Lower bounds from spin-reflection positivity for a seven-site cluster with 10 bonds in the attractive Hubbard model

The seven sites have one orbital each, and the 10 bonds are 1–2–3–4–5–6, 1–3, 1–7, 3–6, 3–7 and 5–7. The Hamiltonian is H = −t Σ hᵢⱼ + U Σ nᵢ↑nᵢ↓, where hᵢⱼ = Σσ (c†ᵢσ cⱼσ + h.c.) hops along a bond. Here t = −1 and U = −1, so energies are in units of |t|.

E(N) is the lowest energy of this finite lattice model with N electrons. We certify E(4) and its even neighbours.

Bounds are rounded outwards (lower ones down, upper ones up), unless marked ≈. Differences and percentages come from the printed numbers.

Every multiplet of 4 electrons has a state with two of each spin. Its amplitudes form a 21×21 matrix W, indexed by the up and down occupations a and b. H acts as L(W) = TW + WT + D∘W, where T is the one-body operator for two spinless fermions, ∘ multiplies entries and D(a, b) = −a·b. So D is minus a Gram matrix.

Replacing a Hermitian W by |W| can't raise that term and changes no other, so some lowest state has W₀ ⪰ 0 (Lieb). If W ≻ 0 and L(W) ⪰ eW, then E(4) tr(W₀W) = tr(W₀L(W)) ≥ e tr(W₀W). This matrix form of Barta's bound needs only 21×21 factorizations for 441 amplitudes. The one-electron levels are −2.560, −1.344, −0.671, 0, 0.222, 1.265 and 3.089. W = 1 has L(W) = 2T − 2, so the lowest two give e ≈ 2×(−3.904) − 2 = −9.808. The best determinant found gives −8.54384 and a converged Lanczos vector −8.60181. Errors below are measured from the latter, as shares of the correlation energy between the two, 0.05797.

The matrix exp(−βT) is a number-projected BCS state, and multiplying its entries by exp(−gD), a Gutzwiller factor, keeps it positive. With tr W² = 1 and δ = 10⁻⁷ added to the diagonal, the largest e and the Rayleigh quotient bracket E(4) (a dash is below −100):

β | g = 0 | g = 0.05 | g = 0.1 | g = 0.2 | g = 0.3
0.3 | [−9.09, −6.1] | [−9.11, −5.9] | [−9.13, −5.8] | [−9.17, −5.6] | [−9.21, −5.3]
0.5 | [−8.88, −7.2] | [−8.90, −7.1] | [−8.92, −7.0] | [−8.96, −6.8] | [−9.01, −6.6]
0.7 | [−12.4, −7.83] | [−8.79, −7.78] | [−8.80, −7.71] | [−8.84, −7.5] | [−8.89, −7.3]
1.5 | [–, −8.42] | [−23, −8.43] | [−10.1, −8.44] | [−8.686, −8.41] | [−8.72, −8.33]
3 | [–, −8.513] | [−33, −8.545] | [−17.3, −8.566] | [−11.7, −8.574] | [−10.0, −8.534]
10 | [–, −8.509] | [−60, −8.543] | [−62, −8.567] | [−79, −8.580] | [−94, −8.548]

The best lower bound here, at β = 1.5 and g = 0.2, errs by 145%, and the best upper bound, at β = 10 and g = 0.2, by 38%. The latter state's own lower bound is worse than that of W = 1. Lanczos vectors grown from W = 1 needn't be positive, so δ is tuned for their lower bounds.

steps | least eigenvalue of W | δ | E(4) ≥ | error | E(4) ≤ | error
4 | −0.03 | 0.1 | −8.82 | 376% | −7.930 | >1000%
8 | −0.03 | 0.1 | −8.73 | 221% | −8.580 | 38%
12 | 2×10⁻⁴ | 0.01 | −8.632 | 52% | −8.60155 | 0.45%
16 | 10⁻⁴ | 0.003 | −8.6091 | 13% | −8.60180 | 0.017%

After 45 Lanczos steps, W's eigenvalues begin 0.993, 0.075, 0.059, 0.055 and 0.038. With δ = 10⁻⁷ it proves −8.60182 ≤ E(4) ≤ −8.60181, in 0.01 s. Other sectors go the same way.

N | size of W | free electrons | E(N) ≥ | E(N) ≤ | E(N) − E(N − 2)
2 | 7 | −5.120 | −5.3484 | −5.3483 | –
4 | 21 | −7.808 | −8.6019 | −8.6018 | [−3.2536, −3.2534]
6 | 35 | −9.150 | −10.7497 | −10.7496 | [−2.1479, −2.1477]
8 | 35 | −9.150 | −11.6665 | −11.6664 | [−0.9169, −0.9167]

So at N = 4 the next pair costs 1.1055 to 1.1059 more than the last, against 1.346 for free electrons.